Local energies for the Bose–Hubbard model on a tetrahedron

The bonds ⟨ij⟩ are 1–2, 1–3, 1–4, 2–3, 2–4, 3–4. N bosons have H = −Σ t(bᵢ†bⱼ + bⱼ†bᵢ) + Σ U nᵢ(nᵢ − 1)/2. Enclose the lowest eigenvalue E₀ for
  (a) N = 5; t = 1; U = −2
  (b) N = 5; t = 1; U = 12
  (c) N = 5; t = 1; U = 20

Bounds are rounded outwards (lower ones down, upper ones up). Percentages come from the rounded numbers as printed.

(a) Use the symmetric wavefunction ψ of the N positions, labelled by the sites' occupations. A hop from a site with n bosons then carries a factor n. No off-diagonal element is positive, so by Perron–Frobenius some ground state is nonnegative and has every symmetry. Up to the site permutations (1 2 3 4) and (1 2), the amplitudes (with their weights) are ψ₁ on 5000 (4), ψ₂ on 4100 (60), ψ₃ on 3200 (120), ψ₄ on 3110 (240), ψ₅ on 2210 (360), ψ₆ on 2111 (240). The weight w counts the configurations that share an amplitude, times N!/Π nᵢ!. H is symmetric for the squared norm Σ wψ², and ⟨H⟩ = Σ wψ(Hψ)/Σ wψ². On the amplitudes, H acts as
  (Hψ)₁ = −20ψ₁ − 15ψ₂
  (Hψ)₂ = −ψ₁ − 14ψ₂ − 4ψ₃ − 8ψ₄
  (Hψ)₃ = −2ψ₂ − 11ψ₃ − 4ψ₄ − 6ψ₅
  (Hψ)₄ = −2ψ₂ − 2ψ₃ − 8ψ₄ − 6ψ₅ − 3ψ₆
  (Hψ)₅ = −2ψ₃ − 4ψ₄ − 9ψ₅ − 4ψ₆
  (Hψ)₆ = −3ψ₄ − 6ψ₅ − 8ψ₆
The row sums are −35, −27, −23, −21, −19, −17, so E₀ ≥ −35 (Gershgorin).

For any positive ψ, the lowest level is a weighted average of the entry-by-entry ratios Hψ/ψ, as the overlap of ψ with that nonnegative ground state shows. So the least ratio is a lower bound (Barta), while ⟨H⟩ is an upper bound. ψ = (6, 2, 1, 1, 1, 1) gives Hψ = (−150, −46, −25, −23, −19, −17), with ratios −25, −23, −25, −23, −19, −17. The least gives E₀ ≥ −25, and ⟨H⟩ = (−3600 − 5520 − 3000 − 5520 − 6840 − 4080)/(144 + 240 + 120 + 240 + 360 + 240) = −85/4 = −21.25.

ψ = (65, 13, 5, 4, 3, 2) gives Hψ = (−1495, −299, −115, −92, −61, −46), with ratios of about −23, −23, −23, −23, −20.33, −23. The least gives E₀ ≥ −23, and ⟨H⟩ = (−388700 − 233220 − 69000 − 88320 − 65880 − 22080)/(16900 + 10140 + 3000 + 3840 + 3240 + 960) = −2710/119 ≤ −22.7731.

Hence −23 ≤ E₀ ≤ −22.7731, a gap of 8.2% of the trial energy's depth below the best unsymmetrized configuration (at −20). Numerically (uncertified) E₀ ≈ −22.8356, so the lower bound has 72% of the slack.

(b) Now
  (Hψ)₁ = 120ψ₁ − 15ψ₂
  (Hψ)₂ = −ψ₁ + 70ψ₂ − 4ψ₃ − 8ψ₄
  (Hψ)₃ = −2ψ₂ + 45ψ₃ − 4ψ₄ − 6ψ₅
  (Hψ)₄ = −2ψ₂ − 2ψ₃ + 34ψ₄ − 6ψ₅ − 3ψ₆
  (Hψ)₅ = −2ψ₃ − 4ψ₄ + 19ψ₅ − 4ψ₆
  (Hψ)₆ = −3ψ₄ − 6ψ₅ + 6ψ₆
The row sums are 105, 57, 33, 21, 9, −3, so E₀ ≥ −3.

ψ = (1, 1, 1, 1, 2, 5) gives Hψ = (105, 57, 27, 3, 12, 15), with ratios 105, 57, 27, 3, 6, 3. The least gives E₀ ≥ 3, and ⟨H⟩ = (420 + 3420 + 3240 + 720 + 8640 + 18000)/(4 + 60 + 120 + 240 + 1440 + 6000) = 4305/983 ≤ 4.3795.

ψ = (1, 1, 2, 3, 5, 15) gives Hψ = (105, 37, 46, 21, 19, 51), with ratios 105, 37, 23, 7, 3.8, 3.4. The least gives E₀ ≥ 17/5 = 3.4, and ⟨H⟩ = (420 + 2220 + 11040 + 15120 + 34200 + 183600)/(4 + 60 + 480 + 2160 + 9000 + 54000) ≤ 3.7532.

ψ = (1, 3, 6, 14, 26, 83) gives Hψ = (75, 73, 52, 53, 94, 300), with ratios of about 75, 24.33, 8.67, 3.79, 3.62, 3.61. The least gives E₀ ≥ 300/83 ≥ 3.6144, and ⟨H⟩ = (300 + 13140 + 37440 + 178080 + 879840 + 5976000)/(4 + 540 + 4320 + 47040 + 243360 + 1653360) ≤ 3.6358.

Hence 3.6144 ≤ E₀ ≤ 3.6358, a gap of 0.26% of the trial energy's depth below the best unsymmetrized configuration (at 12). Numerically E₀ ≈ 3.6322, so the lower bound has 83% of the slack.

(c) Now
  (Hψ)₁ = 200ψ₁ − 15ψ₂
  (Hψ)₂ = −ψ₁ + 118ψ₂ − 4ψ₃ − 8ψ₄
  (Hψ)₃ = −2ψ₂ + 77ψ₃ − 4ψ₄ − 6ψ₅
  (Hψ)₄ = −2ψ₂ − 2ψ₃ + 58ψ₄ − 6ψ₅ − 3ψ₆
  (Hψ)₅ = −2ψ₃ − 4ψ₄ + 35ψ₅ − 4ψ₆
  (Hψ)₆ = −3ψ₄ − 6ψ₅ + 14ψ₆
The row sums are 185, 105, 65, 45, 25, 5, so E₀ ≥ 5.

ψ = (1, 1, 1, 1, 1, 4) gives Hψ = (185, 105, 65, 36, 13, 47), with ratios 185, 105, 65, 36, 13, 11.75. The least gives E₀ ≥ 47/4 = 11.75, and ⟨H⟩ = (740 + 6300 + 7800 + 8640 + 4680 + 45120)/(4 + 60 + 120 + 240 + 360 + 3840) = 4580/289 ≤ 15.8478.

ψ = (1, 1, 1, 2, 4, 20) gives Hψ = (185, 97, 43, 28, 50, 250), with ratios 185, 97, 43, 14, 12.5, 12.5. The least gives E₀ ≥ 25/2 = 12.5, and ⟨H⟩ = (740 + 5820 + 5160 + 13440 + 72000 + 1200000)/(4 + 60 + 120 + 960 + 5760 + 96000) ≤ 12.6056.

Hence 12.5 ≤ E₀ ≤ 12.6056, a gap of 1.4% of the trial energy's depth below the best unsymmetrized configuration (at 20). Numerically E₀ ≈ 12.5385, so the upper bound has 64% of the slack.